Ground-state bootstrap of three planar rotors with nematic coupling

The angles φⱼ have period 2π, and nⱼ = −i ∂/∂φⱼ has no cut-off. H = n₁² + n₂² + 0.5n₃² + V, with
  V = −6 cos φ₃ − 0.5 cos(2φ₁ − 2φ₃) − 0.5 cos(2φ₁ − 2φ₂).
Bound the ground energy E₀ on both sides.

Bounds are rounded outwards (lower ones down, upper ones up). Gaps and growth factors come from the printed numbers, and keep two significant digits.

The ground state is invariant under φ₂ → φ₂ + π, φ₁ → φ₁ + π and (φ₁, φ₂, φ₃) → (−φ₁, −φ₂, −φ₃). For an angle θ, write i[H, θ] = 2κm with [θ, m] = i, and V′ = i[m, V]. The stationarity of m sin tθ is the recursion 2κt⟨m cos tθ m⟩ = ⟨V′ sin tθ⟩ − ½κt³⟨cos tθ⟩. For instance, at t = 1:
  θ = 2φ₁ − 2φ₃: κ = 6, m = (2n₁ − n₃)/6, V′ = (−6 sin φ₃ + 3 sin(2φ₁ − 2φ₃) + 2 sin(2φ₁ − 2φ₂))/6
    ⟨m cos θ m⟩ = (3 + 6⟨cos(2φ₁ − φ₃)⟩ − 36⟨cos(2φ₁ − 2φ₃)⟩ + 2⟨cos(2φ₂ − 2φ₃)⟩ − 6⟨cos(2φ₁ − 3φ₃)⟩ − 3⟨cos(4φ₁ − 4φ₃)⟩ − 2⟨cos(4φ₁ − 2φ₂ − 2φ₃)⟩)/144
  θ = 2φ₁ − 2φ₂: κ = 8, m = 0.25n₁ − 0.25n₂, V′ = 0.25 sin(2φ₁ − 2φ₃) + 0.5 sin(2φ₁ − 2φ₂)
    ⟨m cos θ m⟩ = (2 − 32⟨cos(2φ₁ − 2φ₂)⟩ + ⟨cos(2φ₂ − 2φ₃)⟩ − ⟨cos(4φ₁ − 2φ₂ − 2φ₃)⟩ − 2⟨cos(4φ₁ − 4φ₂)⟩)/128
  θ = φ₃: κ = 0.5, m = n₃, V′ = 6 sin φ₃ − sin(2φ₁ − 2φ₃)
    ⟨m cos θ m⟩ = 3 − 0.25⟨cos φ₃⟩ − 3⟨cos 2φ₃⟩ + 0.5⟨cos(2φ₁ − φ₃)⟩ − 0.5⟨cos(2φ₁ − 3φ₃)⟩

For a real periodic F, H is the local energy ε = (H exp F)/exp F plus a positive form in the operators ∂ⱼ − ∂ⱼF. Take
  F = 2.22 cos φ₃ + 0.06 cos(2φ₁ − 2φ₃) + 0.06 cos(2φ₁ − 2φ₂)
  ∂₁F = −0.12 sin(2φ₁ − 2φ₃) − 0.12 sin(2φ₁ − 2φ₂)
  ∂₂F = 0.12 sin(2φ₁ − 2φ₂)
  ∂₃F = −2.22 sin φ₃ + 0.12 sin(2φ₁ − 2φ₃)
  ε = −1.2573 − 4.89 cos φ₃ + 1.2321 cos 2φ₃ − 0.1332 cos(2φ₁ − φ₃) − 0.14 cos(2φ₁ − 2φ₃) − 0.02 cos(2φ₁ − 2φ₂) − 0.0144 cos(2φ₂ − 2φ₃) + 0.1332 cos(2φ₁ − 3φ₃) + 0.0108 cos(4φ₁ − 4φ₃) + 0.0144 cos(4φ₁ − 2φ₂ − 2φ₃) + 0.0144 cos(4φ₁ − 4φ₂)
A sum of squares proves ε ≥ −5.12, so E₀ ≥ −5.12. With more harmonics,
  F = 2.99 cos φ₃ − 0.15 cos 2φ₃ + 0.05 cos(2φ₁ − φ₃) + 0.04 cos(2φ₁ − 2φ₃) + 0.06 cos(2φ₁ − 2φ₂)
  ε = −2.28235 − 4.0665 cos φ₃ − 0.06275 cos 2φ₁ + 1.935025 cos 2φ₃ + 0.0075 cos(2φ₁ + φ₃) + 0.1054 cos(2φ₁ − φ₃) − 0.012 cos(2φ₂ − φ₃) − 0.4485 cos 3φ₃ − 0.18525 cos(2φ₁ − 2φ₃) − 0.02 cos(2φ₁ − 2φ₂) − 0.0096 cos(2φ₂ − 2φ₃) + 0.0225 cos 4φ₃ + 0.1121 cos(2φ₁ − 3φ₃) + 0.005625 cos(4φ₁ − 2φ₃) − 0.012 cos(2φ₁ − 4φ₃) + 0.01 cos(4φ₁ − 3φ₃) + 0.012 cos(4φ₁ − 2φ₂ − φ₃) + 0.0048 cos(4φ₁ − 4φ₃) + 0.0096 cos(4φ₁ − 2φ₂ − 2φ₃) + 0.0144 cos(4φ₁ − 4φ₂)
Now ε ≥ −4.98, so E₀ ≥ −4.98.

At level L, an operator O combines products of up to L of V's exponentials, and of up to L − 1 with one nⱼ. Every state has ⟨O†O⟩ ≥ 0, and the ground state is stationary and has ⟨O†[H, O]⟩ ≥ 0 too. The least and greatest ⟨H⟩ that they allow bound E₀, by exactly checked semidefinite duals. The gap is from the lower bound to the best trial energy, relative to the zero-point energy, E₀ − min V ≈ 2.15.

L | operators | lower, from ⟨O†O⟩ alone | lower | upper | gap | seconds
1 | 10 | −4.97 | −4.916 | none | 0.032 | 0.1
2 | 46 | −4.8478 | −4.84651 | 4.01 | 1.3×10⁻⁴ | 3

Trial states give E₀ ≤ −4.820 (a product state) and E₀ ≤ −4.84624 (all |nⱼ| ≤ 9). With constraints left out at level 2:

restriction | lower | distance from the best trial energy grows by
no exponential multiplies an nⱼ | −4.8539 | ×28
⟨O†[H, O]⟩ ≥ 0 only at level 1, stationarity kept | −4.8476 | ×5.0
no new operator uses 2φ₁ − 2φ₃ | −4.8534 | ×27
no new operator uses 2φ₁ − 2φ₂ | −4.8479 | ×6.1
no new operator uses φ₃ | −4.901 | ×200

The constraints bound other means too. The last two columns are uncertified.

mean of | certified at level 2, with ⟨H⟩ ≤ the trial energy | an optimum of ⟨O†O⟩ ≥ 0 at level 1 | product state
cos(2φ₁ − 2φ₂) | [0.06234, 0.06309] | 0.15 | 0.00085
cos(2φ₁ − 2φ₃) | [0.0913, 0.0944] | 0.23 | 0.054
cos φ₃ | [0.89799, 0.89813] | 0.90 | 0.90
n₁² | [0.0260, 0.0276] | 0.061 | 0.014
n₁n₂ | [−0.00800, −0.00760] | −0.0093 | 0 within 10⁻⁴
n₃² | [1.1697, 1.1712] | 1.05 | 1.17

The harmonic approximation min V + ½Σω, with min V ≈ −7 and ω ≈ 1.08, 2.61, 3.46, gives −3.425, which is provably too high.